Onsager's bound for 200 line charges in an anisotropic harmonic trap

200 classical line charges (or point vortices) move in a plane, each of charge q = 1. A pair at distance r has the energy −qq′ ln r, and the trap gives each particle (x² + 4y²)/2. Enclose the lowest energy E₀.

Bounds are rounded outwards (lower ones down, upper ones up). Gaps come from the printed bounds.

Onsager's idea is to smear each charge over a disc of radius a. By Newton's theorem that can only lower the repulsions, and it adds the self-energy q²(1/8 − ½ ln a). The result is a charged fluid, whose energy is convex in its density, so it can't lie below the fluid's equilibrium.

The fluid. A uniform ellipse with charge Q = 200 and semi-axes X, Y has the inner field 2Q(x/X, y/Y)/(X + Y). To cancel the trap it needs X(X + Y) = 400 and Y(X + Y) = 100. So (X + Y)² = 500, X = 17.8885 and Y = 4.4721. Its energy is Q²[3/8 − ½ ln((X + Y)/2)] = 40000[3/8 − ¼ ln(125)] = −33283.1374.

Smearing also raises a particle's trap energy by (5/8)qa². The two costs are least at a² = (2/5)q, when the disc has the fluid's density, and then total q²(3/8 − ½ ln a). So a = 0.6325, and with the unrounded a each particle costs 0.604073. Subtracting 120.8146 gives E₀ ≥ −33403.952.

The best of 143 numerical descents gives −33403.952 ≤ E₀ ≤ −33403.347. Smearing adds 20.00 to each of its second moments Σqx², which the table compares with the fluid's.
axis | fluid's edge | farthest particle | fluid's moment | crystal's | smeared crystal's
x | 17.89 | 17.36 | 16000 | 15982 | 16002
y | 4.47 | 3.92 | 1000 | 979.5 | 999.5

Overlapping discs account for 14.7% of the gap (uncertified, from unrounded values): 433 pairs within 1.26, the closest at 1.07. The rest is the smeared crystal's energy above the fluid's. Relative to Σq² = 200, the gap is 0.30%. Other shapes, each at its best size, do no better:
smearing | lower bound | gap
hollow rings | −33413.7 | 5.2%
Gaussian clouds | −33407.82 | 2.2%